The best shape of cluster for the Hubbard model on the decorated triangular lattice at n = 1

Spin-½ electrons move on an infinite two-dimensional lattice with sites A, B, C and D in each cell. Each cell's bonds, with the far end's cell offset in brackets, are A–B, A–C, A–D, B–A(1,0), C–A(0,1), D–A(1,1). Coordination numbers are 6 for A, and 2 for B, C and D.

  H = −Σ_bonds t T_ij + Σ_sites (U/2) q_i²,

with T_ij = Σ_σ (c†_iσ c_jσ + h.c.) and q_i = n_i − 1. Here t = 1 and U = 3. There is n = 1 electron per site, and e is the ground-state energy per site.

Which of these clusters of seven sites gives the highest lower bound on e? Sites are named by position, so B10 is site B of cell (1,0).
  (a) A00 B00 D00 A01 B01 A10 A11
  (b) A00 B00 C00 D00 A01 A10 A11
  (c) A00 B00 D00 B01 A10 A11 B11
  (d) A00 B00 C00 A01 B01 C10 A11
  (e) A00 D00 A01 B01 C10 A11 C11
  (f) A00 B00 D00 B01 C10 A11 B11
  (g) A00 B00 C00 D00 B01 C10 A11
  (h) D00 B01 C10 A11 B11 C11 D11
  (i) A00 B00 C00 D00 A01 B01 A11

Bounds are rounded outwards (lower ones down, upper ones up). Gaps come from the printed numbers.

Averaging a ground state over the lattice's symmetries keeps its energy and gives equivalent terms equal means. The equivalent sites are B ~ C ~ D. So if a cluster operator h has the same total coefficient, for each type of term, as one cell of H, then 4e = ⟨h⟩, which is at least the lowest level λ of h over all sectors of particle number and Sᶻ. Particle–hole symmetry makes a chemical potential unnecessary. A cluster's means refer to the lowest state of h, or to a mixture if there are several. A cell has six bonds, so with the sites numbered as listed, equal weights are:
cluster | bonds | shape | weight of a bond | of a site (A, B)
(a) | 12 13 26 37 45 57 | path | 1 | 1/4, 1
(b) | 12 13 14 26 35 47 | tree | 1 | 1/4, 1
(c) | 12 13 25 36 46 67 | tree | 1 | 1/3, 3/4
(d) | 12 13 34 45 57 67 | path | 1 | 1/3, 3/4
(e) | 12 26 34 46 56 67 | tree | 1 | 1/3, 3/4
(f) | 12 13 36 46 56 67 | tree | 1 | 1/2, 3/5
(g) | 12 13 14 47 57 67 | tree | 1 | 1/2, 3/5
(h) | 14 24 34 45 46 47 | star | 1 | 1, 1/2
(i) | 12 13 14 35 47 56 67 | 6-ring, one dangling site | 6/7 | 1/3, 3/4

Upper bounds come from trial states. Uncorrelated sites, filled at random so as to minimize just the on-site terms, have energy 0. A Hartree–Fock state (local spins up to 0.39, a net spin of 0.25 per site) gives e ≤ −0.7457. Separate strips holding 8/9 of the bonds, in matrix-product states of bond dimension 120, give e ≤ −0.6878. A gap is the distance from a lower bound to −0.7457, relative to the energy 0.7457 gained over the uncorrelated sites.

N lists the particle numbers in one optimal mixture, with uncertified probabilities.
cluster | equal weights | optimized weights | gap | N | seconds
(a) | −1.3869 | −1.3244 | 78% | 6 (0.083), 7 (0.834), 8 (0.083) | 0.9
(b) | −1.3769 | −1.1813 | 58% | 6 (0.386), 7 (0.227), 8 (0.387) | 1
(c) | −1.3671 | −1.2142 | 63% | 6 (0.12), 7 (0.76), 8 (0.12) | 1
(d) | −1.4152 | −1.3323 | 79% | 7 | 0.9
(e) | −1.3421 | −1.0455 | 40% | 6 (0.28), 7 (0.44), 8 (0.28) | 1
(f) | −1.2172 | −1.0644 | 43% | 6 (0.045), 7 (0.911), 8 (0.044) | 1
(g) | −1.2341 | −1.1711 | 57% | 7 | 0.7
(h) | −0.9000 | −0.9000 | 21% | 7 | 0.6
(i) | −1.2847 | −1.1913 | 60% | 7 | 1

Cluster (h) is best either way. More bonds do not settle it: (i) has 7, against 6 in (h). Reweighting helps (e) most, by 0.2966.

The weights of (d) round to
  h = −0.67(T_12 + T_67)/2 − 2.17(T_13 + T_57)/2 − 3.16(T_34 + T_45)/2 + 0.7(q_1² + q_7²)/2 + 0.8 q_4² + 0.11(q_2² + q_6²)/2 + 4.39(q_3² + q_5²)/2.
With 0, 1, 2, … electrons the lowest levels are about 6.00, 1.95, −1.52, −3.31, −4.56, −4.98, −5.294, −5.329, −5.294, −4.98, −4.56, −3.31, −1.52, 1.95, 6.00. The proved minimum gives e ≥ −5.3292/4 = −1.3323.

The weights of (e) round to
  h = −0.55(T_12 + T_34)/2 − 3.11(T_26 + T_46)/2 − 2.34(T_56 + T_67)/2 − 0.23(q_1² + q_3²)/2 + 1.73 q_6² + 3.79(q_2² + q_4²)/2 + 0.71(q_5² + q_7²)/2.
The levels are about 6.00, 1.63, −1.88, −3.27, −3.89, −4.167, −4.182, −4.181, −4.182, −4.167, −3.89, −3.27, −1.88, 1.63, 6.00. The proved minimum gives e ≥ −4.1823/4 ≥ −1.0456. A separate certificate, not shown, has less rounded coefficients, and its own minimum over all particle numbers gives −1.0455.

For (h) the weights round to
  h = −6(T_14 + T_24 + T_34 + T_45 + T_46 + T_47)/6 + 1.5 q_4² + 4.5(q_1² + q_2² + q_3² + q_5² + q_6² + q_7²)/6.
The levels are about 6.00, 2.40, −0.44, −1.10, −1.77, −2.42, −3.08, −3.600, −3.08, −2.42, −1.77, −1.10, −0.44, 2.40, 6.00. The proved minimum gives e ≥ −3.5999/4 ≥ −0.9000.

The gap 0.1543 of (h) splits among the terms of H by the difference of their uncertified means:
term | coefficient per site | mean in the bound | in the best trial state | part of the gap
T_ij | −1.5 | 0.791 | 0.755 | 0.054
q_i² on A | 0.375 | 0.406 | 0.443 | 0.014
q_i² on B, C and D | 1.125 | 0.120 | 0.196 | 0.086

Two shapes can share H, each adding its own λ. Pairing (h) with (a), (b), (c), (d), (e), (f), (g) or (i) gains nothing at this precision.

Result: −0.9000 ≤ e ≤ −0.7457, a gap of 21%. The lower bound comes from cluster (h), as worked above.

With U tripled, the optimized bounds become (a) −0.6569, (b) −0.5758, (c) −0.6169, (d) −0.6645, (e) −0.5256, (f) −0.5511, (g) −0.5989, (h) −0.4891 and (i) −0.5909, so the lead is unchanged.